Weighted clusters for the spin-1/2 Heisenberg model on the centred pyrochlore lattice, J = (1, 1)

Spins 1/2 sit on the infinite centred pyrochlore lattice (an extra site inside every tetrahedron). Its 3D cell has six sites (A1 to A4, B1, B2), and A2(0,1,0) is A2 shifted by (0,1,0) cells. Each cell's 20 bonds form two symmetry classes:
class 1, J₁ = 1: A1–A2, A1–A2(0,1,0), A1–A3, A1–A3(1,0,0), A1–A4, A1–A4(0,0,−1), A2–A3, A2–A3(1,−1,0), A2–A4, A2–A4(0,−1,−1), A3–A4, A3–A4(−1,0,−1) (making a connected net)
class 2, J₂ = 1: A1–B1, A1–B2, A2–B1(0,−1,0), A2–B2, A3–B1(−1,0,0), A3–B2, A4–B1(0,0,1), A4–B2 (spokes, making a connected net)
H = Σ J Sᵢ·Sⱼ counts each bond once, with ħ = 1. Bound the ground-state energy per site, e.

Bounds are rounded outwards (lower ones down, upper ones up), and a tiny safety margin can shift even round values. Unless stated otherwise, gaps and percentages come from the printed numbers.

Let c₁, c₂ be the means of ⟨S·S⟩ over each class. Then e = 2c₁ + (4/3)c₂. Adding angular momenta shows 6c₁ + 4c₂ ≥ −3/2 on a 5-site simplex (A1, A2, A3, A4, B2). Multiplying by 1/3 gives e ≥ −0.5000.

Any state bounds e from above. These repeat a unit along the given cell vectors, perhaps with commuting or disjoint gates on top, so that interval arithmetic can evaluate them on the infinite lattice.
optimized unit | repeated by | e ≤
six unentangled spins | (1,0,0) (0,1,0) (0,0,1) | −0.2083
six spins with 20 commuting gates exp(−iθSᶻSᶻ), one a bond, in local axes | (1,0,0) (0,1,0) (0,0,1) | −0.3904
one 16-site and one 8-site cluster | (1,1,1) (1,0,2) (1,−1,−1) | −0.3899
one 16-site and one 8-site cluster joined by three 4-site and one 3-site gate | (1,0,0) (1,−1,1) (0,2,2) | −0.4128

For Anderson's cluster bound, spread one cell's total couplings, 12 for c₁ and 8 for c₂, over the matching terms in a cluster, to make an operator W. Averaged over its symmetry copies, ⟨W⟩ = 6e in the ground state, so e ≥ λ/6 for its lowest eigenvalue λ. The weights can be tuned, and other terms added with weights that cancel over equivalent places, since neither changes that average. These are six of 49 clusters tried with tuned weights, each the best trade-off of bound and simplicity in its size range, except III, picked as a weaker contrast:
I, B1 with its four neighbours: B1, A1, A2(0,1,0), A3(1,0,0), A4(0,0,−1)
II, B1 with its four neighbours and one further site: B1, A1, B2, A2(0,1,0), A3(1,0,0), A4(0,0,−1)
III, a class-1 tetrahedron with four of its 17 neighbours: A1, A2, A3, A4, B1, B1(−1,0,0), B1(0,−1,0), B1(0,0,1)
IV, A1 with its eight neighbours and two further sites: A1, B1, A2(0,1,0), A3(1,0,0), A4(0,0,−1), B2, A2, A3, A4, A3(0,1,0), A4(0,1,0)
V, a triangle with its ten neighbours: A1, A2, B2, A3, A4, B1, B1(0,−1,0), A1(0,−1,0), A2(0,1,0), A3(1,0,0), A4(0,0,−1), A3(1,−1,0), A4(0,−1,−1)
VI, a triangle with its ten neighbours and two further sites: A1, A2, B2, A3, A4, B1, B1(0,−1,0), A1(0,−1,0), A2(0,1,0), A3(1,0,1), A4(−1,0,−1), A3(1,0,0), A4(0,0,−1), A3(1,−1,0), A4(0,−1,−1)

The table has certified lower bounds on e, with the number of free weights in brackets. The gap is from a row's best bound to the best trial state's energy, relative to that energy's magnitude, 0.4128.
cluster | sites | bonds by class | equal weights | tuned weights | added pair terms | added four-site terms | gap | seconds
I | 5 | 6+4 | −0.5001 | none free | none free | none free | 21% | <0.1
II | 6 | 6+5 | −0.6536 | −0.5001 (3) | none free | −0.5001 (5) | 21% | <0.1
III | 8 | 6+4 | −1.1375 | none free | none free | none free | 176% | 0.1
IV | 11 | 15+8 | −0.5639 | −0.4838 (14) | −0.4836 (24) | not run | 17% | 1
V | 13 | 18+12 | −0.5001 | −0.4784 (10) | −0.4759 (16) | not run | 15% | 4
VI | 15 | 20+12 | −0.5891 | −0.4784 (11) | −0.4759 (25) | not run | 15% | 46
On V, tuned weights close 25% of the gap from −0.5001 and added pair terms 2.9%. The 6 sites of II beat the 8 of III by 0.6374.

Number the sites of V from 1 to 13. Each row's terms share its weight evenly.
for | terms | equal weight | mean in a ground state of that W | tuned weight
c₁ | 1–2 | 2/3 | −0.110 | 1.31
c₁ | 1–4, 1–5, 2–4, 2–5 | 8/3 | −0.123 | 3.82
c₁ | 1–9, 2–8 | 4/3 | −0.080 | 1.34
c₁ | 1–10, 1–11, 2–12, 2–13 | 8/3 | −0.067 | 2.68
c₁ | 4–5 | 2/3 | −0.167 | 0.66
c₁ | 8–12, 8–13, 9–10, 9–11 | 8/3 | −0.201 | 1.46
c₁ | 10–11, 12–13 | 4/3 | −0.204 | 0.73
c₂ | 1–3, 2–3 | 4/3 | −0.097 | 2.29
c₂ | 1–6, 2–7 | 4/3 | −0.131 | 1.58
c₂ | 3–4, 3–5 | 4/3 | −0.270 | 1.58
c₂ | 6–9, 7–8 | 4/3 | −0.168 | 0.85
c₂ | 6–10, 6–11, 7–12, 7–13 | 8/3 | −0.190 | 1.7
Equal weights let c₁ be −0.204 on 10–11 but −0.067 on the equivalent 1–10. Tuning gives these two terms the weights 0.37 and 0.67, and both means become −0.112 in a mixture of the tuned W's lowest states. For total Sᶻ = 1/2, 3/2, 5/2, 7/2, 9/2, W's lowest levels are −2.8714, −2.8566, −2.7236, −2.2462, −1.7675, and no other sector goes below the least of them. With these rounded weights, interval Cholesky factorization proves W ≥ −2.8715, so e ≥ −0.4786. The table's −0.4784 comes from a separate certificate, with the weights tuned to seven decimals.

That optimum still tells apart operators that the lattice makes equivalent. Added terms equalize the sets (a), (b) and (c) in turn.
set | added terms | mean just before its turn | weight
(a) | S·S on 1–12, 1–13, 2–10, 2–11 | 0.063 | 0.197
(a) | S·S on 4–8, 4–9, 5–8, 5–9 | 0.003 | −0.098
(a) | S·S on 4–11, 4–13, 5–10, 5–12 | 0.003 | −0.099
(b) | S·S on 1–7, 2–6 | 0.011 | 0.273
(b) | S·S on 3–8, 3–9 | −0.068 | −0.057
(b) | S·S on 3–10, 3–11, 3–12, 3–13 | 0.010 | −0.114
(b) | S·S on 4–6, 4–7, 5–6, 5–7 | −0.003 | −0.102
(c) | S·S on 1–8, 2–9 | 0.023 | 0.098
(c) | S·S on 4–10, 4–12, 5–11, 5–13 | −0.076 | −0.098
The twelve earlier weights are now 1.414, 3.753, 1.347, 2.693, 0.612, 1.454, 0.727, 2.289, 1.643, 1.498, 0.857, 1.713. With this rounding, W ≥ −2.8562, so e ≥ −0.4761, a gain of 0.0025. With unrounded weights, the three steps bring 12%, 43% and 45% of the gain. The table's −0.4759 comes from a separate certificate, with the weights tuned to seven decimals.

The best lower bound is the table's entry for V with added pair terms, whose certificate isn't printed. So −0.4759 ≤ e ≤ −0.4128, which is 0.2045 to 0.2676 below the unentangled state's −0.2083.
uncertified mean | optimum of cluster V | best trial state | difference × coefficient in e
c₁ | −0.1134 | −0.0865 | 0.0538
c₂ | −0.1869 | −0.1799 | 0.0093
The last column adds up to 0.0631, which is cluster V's gap.

Retuning cluster V, without added terms, at other values of J₂ gives these bounds, beside its uncertified means:
J₂ | e ≥ | c₁ | c₂
0.25 | −0.3814 | −0.18 | −0.03
0.5 | −0.3977 | −0.18 | −0.06
0.75 | −0.4274 | −0.16 | −0.11
1.25 | −0.5484 | −0.09 | −0.22
1.5 | −0.6249 | −0.08 | −0.23
2 | −0.7857 | −0.07 | −0.25
Used as a trial state at another J₂, the original ground state has energy e + ((4/3)c₂)(J₂ − 1), which can't be below that row's bound. Since e ≤ −0.4128, J₂ = 2 gives c₂ ≥ (−0.7857 + 0.4128)/(4/3) ≥ −0.280 and J₂ = 0.25 gives c₂ ≤ (−0.3814 + 0.4128)/(−1) ≤ −0.031.